9 + 2 unequal charges on the sphere S² with the inverse-cube repulsion 1/r³

11 classical particles lie on the unit sphere in ℝ³: 9 of kind A with charge q = 1 and 2 of kind B with charge q = 2. A pair at chord distance r has the energy qq′ times 1/r³. Enclose the lowest total energy E₀.

Bounds are rounded outwards (lower ones down, upper ones up). Unless stated otherwise, gaps come from the printed bounds, and shares of the gap are rounded so that they add up.

With t = x·y = 1 − r²/2, two unit charges have f(t) = 1/(2 − 2t)^(3/2). The zonal polynomials of S² are P₁ = t, P₂ = (3t² − 1)/2, P₃ = (5t³ − 3t)/2, P₄ = (35t⁴ − 30t² + 3)/8, … By the addition theorem, Σ_ij z_i z_j P_k(t_ij) ≥ 0 for any weights z.

First take z = q. Then any h = Σ c_k P_k ≤ f with c₁, c₂, … ≥ 0 gives E₀ ≥ [169c₀ − 17h(1)]/2, as Σq = 13 and Σq² = 17. That is the Delsarte–Yudin problem for M = 169/17 ≈ 9.941 equal particles. If their low multipoles vanished, a particle's partners would have Σ t^j = M⟨t^j⟩ − 1, with the uniform average ⟨t^j⟩, that is −1, 2.3137, −1, 0.9882, −1, … The best h of degree m touches f at the nodes t of their Gauss or Radau rule, with weights w, and proves 8.5 Σ w f. The table uses the unrounded t and w.
m | t (w) | f(t) | lower bound
1 | −0.112 (8.94) | 0.3016 | 22.9
2 | −1 (2.13), 0.165 (6.81) | 0.1250, 0.4637 | 29.11
3 | −0.668 (3.97), 0.331 (4.98) | 0.1642, 0.6463 | 32.86
4 | −1 (0.54), −0.564 (3.75), 0.355 (4.65) | 0.1250, 0.1808, 0.6822 | 33.31

A single h touches f at the same t for all pairs, whatever their charges. Instead give pairs of the kinds a and b their own h_ab = c_ab + Σ G_k[a, b] P_k ≤ f. If the matrices G_k are positive semidefinite, each multipole term T_k = ½ Σ_ij q_i q_j G_k[a_i, a_j] P_k(t_ij) is nonnegative, and E is a constant plus Σ_pairs qq′(f − h_ab) + Σ T_k. A certificate of degree 4, checked in interval arithmetic, is
h_AA = 0.77819 + 1.3113 P₁ + 1.061 P₂ + 0.5778 P₃ + 0.1749 P₄
h_AB = 0.67709 + 1.0286 P₁ + 0.7238 P₂ + 0.3223 P₃ + 0.0741 P₄
h_BB = 0.58647 + 0.8069 P₁ + 0.4938 P₂ + 0.1798 P₃ + 0.0314 P₄
The G_k pass an exact positivity test, with determinants 7.0×10⁻⁵, 3.5×10⁻⁵, 1.1×10⁻⁵, 1.1×10⁻⁶. The constant is qq′c_ab for each pair, less ½q² Σ_k G_k[a, a] for each particle:
E₀ ≥ 36 × 0.77819 + 36 × 0.67709 + 4 × 0.58647 − 4.5 × 3.125 − 4 × 1.5119 = 34.62586.

Semidefinite programs give the best certificates. The middle columns are the dual optimum's nearest shell with at least 0.05 partners, as t (partners), and are uncertified.
degree | A around A | A around B | B around B | lower bound | seconds
1 | −0.065 (8) | −0.144 (9) | −0.228 (1) | 23.0 | 0.09
2 | 0.231 (5.69) | 0.119 (8.04) | −1 (1) | 29.45 | 0.1
4 | 0.471 (3.5) | 0.29 (5.7) | −0.796 (0.86) | 34.627 | 0.2
5 | 0.462 (3.57) | 0.312 (5.41) | −0.746 (1) | 34.650 | 0.2
9 | 0.465 (3.53) | 0.312 (5.38) | −0.785 (1) | 34.685 | 0.4
16 | 0.465 (3.53) | 0.312 (5.38) | −0.787 (1) | 34.685 | 0.8

The best of 800 numerical descents (point group C2) has its nearest pairs in these ranges (up to four in a row).
pairs | t (partners) | energy of all such pairs
A around A | 0.54 to 0.43 (2.89), 0.29 (0.44), −0.19 to −0.2 (0.89), −0.3 (0.44) | 18.669
A around B | 0.39 (1), 0.32 to 0.31 (3), 0.17 (1), 0.03 (1) | 15.926
B around B | −0.8 (1) | 0.588
So 34.685 ≤ E₀ ≤ 35.183. Relative to the upper bound, the gap is 5.3% with a single h of degree 4, and with matrices 35% at degree 1, 16% at 2, 1.6% at 4, 1.5% at 5, 1.4% at 9 and 1.4% at 16.

From unrounded values, the last gap comes from f − h on AA pairs (39%), T₇ (18%), f − h on AB pairs (15%), T₄ (13%) and other terms, each no larger (15% in all). In the degree-16 certificate, the top eigenvectors of G₁, G₂, …, times the charges, weight a B 1.57, 1.34, 1.06, 0.65, −1.12 times as much as an A, against the charge ratio 2.